Two-electron density-matrix bounds for dimethyl disulfide (CH₃SSCH₃) with C1–H1 and C2–H4 at 1.3 Å, (8e, 8o)

The model geometry is C2, with these bond lengths in Å: C1–S1, C2–S2 1.83; S1–S2 2.03; C1–H1, C2–H4 1.08; C1–H2, C2–H6 1.09; C1–H3, C2–H5 1.08. Angles: S2–S1–C1 102°, H1–C1–S1 109°, H2–C1–S1 110°, H3–C1–S1 106°. Dihedrals: C2–S2–S1–C1 90°, S2–S1–C1–H1 56°, H2–C1–S1–S2 −65°, H3–C1–S1–S2 175°. From there C1–H1 and C2–H4 are set to 1.3 Å, the pieces moving rigidly. H is the Coulomb Hamiltonian of 8 electrons in the 8 natural orbitals of a ¹A CASSCF/6-31G solution, with 21 inner orbitals (11 a, 10 b) kept full. This finite model is defined by its integrals in double precision, and its lower bounds say nothing about the continuum.

Orbitals (C2 labels; main atomic weights):
1 (a): σ(C1–H2, C2–H6); H2/H6 1s 42%, C 2p 40%
2 (b): σ(C1–H2, C2–H6); C 2p 42%, H2/H6 1s 41%
3 (a): σ(C1–H1, C2–H4); C 2p 48%, H1/H4 1s 44%
4 (b): σ(C1–H1, C2–H4); C 2p 48%, H1/H4 1s 43%
5 (b): σ*(C1–H1, C2–H4); H1/H4 1s 54%, C 2p 33%
6 (a): σ*(C1–H1, C2–H4); H1/H4 1s 53%, C 2p 34%
7 (a): σ*(C1–H2, C2–H6); H2/H6 1s 54%, C 2p 29%
8 (b): σ*(C1–H2, C2–H6); H2/H6 1s 55%, C 2p 29%

The determinant Φ with occupations |22220000⟩ lies at −874.0843 hartree. E is H's lowest singlet eigenvalue, in millihartree (mEh) from there, and −E will be called the correlation energy. How closely does each positivity condition bound E, and what does it forbid?

Energy bounds are rounded outwards (lower ones down, upper ones up). The gaps and percentages that follow come from the printed numbers, and are rounded down where marked ≥.

⟨H⟩ is linear in the one- and two-electron density matrices (the moments), so its minimum under conditions that every state obeys is a lower bound, here certified in interval arithmetic. The minimizing moments are called the optimum. With annihilators a, occupations n = a†a and their total N, ⟨B†B⟩ ≥ 0 for any linear combination B of monomials aa (D), a†a† (Q) or a†a (G). For aaa (T1) or a†aa (T2), the three-electron terms cancel in ⟨B†B + BB†⟩ ≥ 0. The moments are spin-invariant, and obey the sum rules ⟨X(N − 8)⟩ = ⟨XS_z⟩ = 0 for X = 1 or a†a. So the 8 electrons form 10 singlet and 18 triplet pairs, as do the 8 holes. The 580 distinct moments fill blocks of these sizes.
operators | A | B
D, Q, spin 0 | 20 | 16
D, Q, spin 1 | 12 | 16
G, spin 0 | 32 | 32
G, spin 1 | 32 | 32
T1, spin 1/2 | 84 | 84
T1, spin 3/2 | 28 | 28
T2, spin 1/2 | 256 | 256
T2, spin 3/2 | 112 | 112

H couples Φ by V = 165 mEh to a function with occupations |22111100⟩ that lies Δ = 1995 above it, so those two alone reach about Δ/2 − √(V² + Δ²/4) = −14. Full CI (900 ¹A functions) gives a state Ψ with the leading weights |22220000⟩ 0.946, |22111100⟩ 0.016, |11220011⟩ 0.0073, |22202000⟩ 0.0041, |22022000⟩ 0.0040, |22200200⟩ 0.0040 and occupations 1.981, 1.981, 1.964, 1.963, 0.036, 0.036, 0.019, 0.019. Ψ proves E ≤ −83.5141 and is numerically exact, so a lower bound's gap to that is its own slack. Among cheaper upper bounds, CISD (81 functions) gives −80.3, CISDT (289 functions) gives −80.3 and CISDTQ (611 functions) gives −83.468.

In the ladder, Pauli caps each spin orbital at one electron. An eigenvalue is the least value of a condition's mean square over B with coefficients of norm 1, and the last column has those below −10⁻⁵ of the next two conditions, at each optimum.
conditions | E ≥ | gap | gap over −E | seconds | eigenvalues
D | −5202 | 5118.4859 | 6129% | 0.4 | Q −3.0, G −12
D+Pauli | −4309 | 4225.4859 | 5060% | 0.4 | Q −1.0, G −6.0
DQ | −1200 | 1116.4859 | 1337% | 0.4 | G −3.0, T1 −0.50
DG | −87.92 | 4.4059 | 5.3% | 0.7 | Q −0.017, T1 −0.014
DQG | −86.11 | 2.5959 | 3.1% | 0.8 | T1 −0.0050, T2 −0.016
DQG+T1 | −83.748 | 0.2339 | 0.28% | 1.8 | T2 −0.0025
DQG+T2 | −83.5267 | 0.0126 | 0.015% | 9.3 | –
DQG+T1+T2 | −83.5261 | 0.0120 | 0.014% | 7.9 | –

D alone lets orbital 2 [σ(C1–H2, C2–H6)] hold 3.14 electrons, and Pauli closes 17% of the D gap.

The D+Pauli optimum violates Q, for example on orbitals 1, 2 [σ(C1–H2, C2–H6)]. For B = a†₁↑a†₂↓, B†B = (1−n₁↑)(1−n₂↓) = 1 − n₁↑ − n₂↓ + n₁↑n₂↓ has the mean 0.004 in Ψ, but −0.903 in that optimum. In all, Q closes 74% of the D+Pauli gap. Imposing this inequality alone gives E ≥ −4270, or 1.3% of the gain from Q. All of Q on these 2 orbitals gives E ≥ −3413, or 29% of that gain.

The DQ optimum violates G, for example on orbitals 1, 2 [σ(C1–H2, C2–H6)] and 3, 4 [σ(C1–H1, C2–H4)]. Take B₁ = a†₂↑a₃↓ and B₂ = a†₁↑a₄↓.
rounded mean of | Ψ | DQ
B₁†B₁ = (1−n₂↑)n₃↓ = n₃↓ − n₂↑n₃↓ | 0.009 | −0.212
B₂†B₂ = (1−n₁↑)n₄↓ = n₄↓ − n₁↑n₄↓ | 0.008 | −0.213
B₁†B₂ = a†₃↓a₂↑a†₁↑a₄↓ = −a†₁↑a†₃↓a₄↓a₂↑ | 0.001 | −1.187
The last column's −0.213 for B₂ is already impossible, and the cross term makes it worse. For B = B₁ + B₂, ⟨B†B⟩ = −0.212 − 0.213 − 2×1.187 = −2.799, against 0.019 in Ψ. In all, G closes 99.8% of the DQ gap. Imposing this 2×2 block alone gains next to nothing. All of G on these 4 orbitals gains next to nothing.

The DG optimum violates Q, for example on orbitals 2 [σ(C1–H2, C2–H6)], 3 [σ(C1–H1, C2–H4)] and 5 [σ*(C1–H1, C2–H4)]. Take B₁ = a†₅↑a†₅↓, B₂ = a†₃↑a†₃↓ and B₃ = a†₂↑a†₂↓.
rounded mean of | Ψ | DG
B₁†B₁ = (1−n₅↑)(1−n₅↓) = 1 − n₅↑ − n₅↓ + n₅↑n₅↓ | 0.9727 | 0.9737
B₂†B₂ = (1−n₃↑)(1−n₃↓) = 1 − n₃↑ − n₃↓ + n₃↑n₃↓ | 0.0084 | 0.0077
B₃†B₃ = (1−n₂↑)(1−n₂↓) = 1 − n₂↑ − n₂↓ + n₂↑n₂↓ | 0.0041 | 0.0032
B₁†B₂ = a₅↓a₅↑a†₃↑a†₃↓ = a†₃↑a†₃↓a₅↓a₅↑ | −0.0636 | −0.0655
B₁†B₃ = a₅↓a₅↑a†₂↑a†₂↓ = a†₂↑a†₂↓a₅↓a₅↑ | −0.0046 | −0.0132
B₂†B₃ = a₃↓a₃↑a†₂↑a†₂↓ = a†₂↑a†₂↓a₃↓a₃↑ | 0.0010 | −0.0045
For B = B₁ + 9B₂ + 9B₃, the last column gives ⟨B†B⟩ = 0.9737 + 81×0.0077 + 81×0.0032 − 18×0.0655 − 18×0.0132 − 162×0.0045 = −0.2890, against 0.9196 in Ψ. In all, Q closes 41% of the DG gap. Imposing this 3×3 block alone gains next to nothing. All of Q on these 3 orbitals gains next to nothing.

The DQG optimum violates T1, for example on orbitals 1, 2 [σ(C1–H2, C2–H6)], 6 [σ*(C1–H1, C2–H4)] and 7, 8 [σ*(C1–H2, C2–H6)]. Take B₁ = a₇↑a₆↓a₁↑ and B₂ = a₈↑a₆↓a₂↑ (braces are anticommutators).
rounded mean of | Ψ | DQG
{B₁†, B₁} = n₁↑n₆↓n₇↑ + (1−n₁↑)(1−n₆↓)(1−n₇↑) = 1 − n₁↑ − n₆↓ − n₇↑ + n₁↑n₆↓ + n₁↑n₇↑ + n₆↓n₇↑ | 0.0046 | 0.0065
{B₂†, B₂} = n₂↑n₆↓n₈↑ + (1−n₂↑)(1−n₆↓)(1−n₈↑) | 0.0048 | 0.0002
{B₁†, B₂} = [n₆↓ + (1−n₆↓)]a†₁↑a†₇↑a₈↑a₂↑ = a†₁↑a†₇↑a₈↑a₂↑ | 0.0042 | 0.0033
In the last column the cross term's size exceeds the Cauchy–Schwarz limit √(0.0065×0.0002) = 0.0011. For B = B₁ − 2B₂, ⟨B†B + BB†⟩ = 0.0065 + 4×0.0002 − 4×0.0033 = −0.0059, against 0.0070 in Ψ. In all, T1 closes 91% of the DQG gap. Imposing this 2×2 block alone gains next to nothing. All of T1 on these 5 orbitals gains next to nothing.

The DQG optimum violates T2, for example on orbitals 5 [σ*(C1–H1, C2–H4)] and 7, 8 [σ*(C1–H2, C2–H6)]. Take B₁ = a†₇↓a₈↑a₅↑ and B₂ = a†₈↓a₇↑a₅↑.
rounded mean of | Ψ | DQG
{B₁†, B₁} = n₅↑(1−n₇↓)n₈↑ + (1−n₅↑)n₇↓(1−n₈↑) = n₇↓ − n₅↑n₇↓ + n₅↑n₈↑ − n₇↓n₈↑ | 0.0050 | 0.0083
{B₂†, B₂} = n₅↑n₇↑(1−n₈↓) + (1−n₅↑)(1−n₇↑)n₈↓ | 0.0048 | 0.0003
{B₁†, B₂} = −[n₅↑ + (1−n₅↑)]a†₈↑a†₈↓a₇↓a₇↑ = −a†₈↑a†₈↓a₇↓a₇↑ | −0.0043 | −0.0041
In the last column the cross term's size exceeds the Cauchy–Schwarz limit √(0.0083×0.0003) = 0.0016. For B = B₁ + 2B₂, ⟨B†B + BB†⟩ = 0.0083 + 4×0.0003 − 4×0.0041 = −0.0069, against 0.0070 in Ψ. In all, T2 closes 99.5% of the DQG gap. Imposing this 2×2 block alone gains next to nothing. All of T2 on these 3 orbitals gains next to nothing.

T2 closes 95% of the DQG+T1 gap. Its eigenvalue −0.0025 at that optimum belongs to B = 0.30 a†₅↑a₆↑a₄↑ + 0.29 a†₅↓a₆↓a₄↑ + 0.29 a†₆↑a₅↑a₄↑ + 0.29 a†₆↓a₅↓a₄↑ + 0.27 a†₃↓a₄↓a₄↑ + …

The optima's moments, here and above, are uncertified. In this selection, n with no arrow counts both spins, and S is an orbital's spin.
rounded mean of | Ψ | DQG+T1+T2 | DQG+T1 | DQG | DQ
n₁, n₂ | 1.981 | 1.981 | 1.981 | 1.980 | 1.000
n₃ | 1.964 | 1.964 | 1.964 | 1.964 | 1.000
n₄ | 1.963 | 1.963 | 1.963 | 1.963 | 1.000
n₅ | 0.036 | 0.036 | 0.036 | 0.037 | 1.000
n₆ | 0.036 | 0.036 | 0.036 | 0.036 | 1.000
n₇ | 0.019 | 0.020 | 0.020 | 0.021 | 1.000
n₈ | 0.019 | 0.019 | 0.019 | 0.020 | 1.000
a†₅↑a†₅↓a₄↓a₄↑ | −0.064 | −0.064 | −0.065 | −0.068 | −0.029
a†₅↑a†₅↓a₃↓a₃↑ | −0.064 | −0.064 | −0.063 | −0.068 | 0.022
a†₆↑a†₆↓a₄↓a₄↑ | −0.064 | −0.064 | −0.063 | −0.067 | 0.030
S₅·S₆ | −0.012 | −0.012 | −0.010 | −0.008 | 0.044
S₃·S₄ | −0.012 | −0.012 | −0.010 | −0.008 | 0.013

So −83.5261 ≤ E ≤ −83.5141. CISD provably holds at least 80.3/86.11 ≥ 93.2% of the correlation energy by DQG, and 80.3/83.5261 ≥ 96.1% by DQG+T1+T2.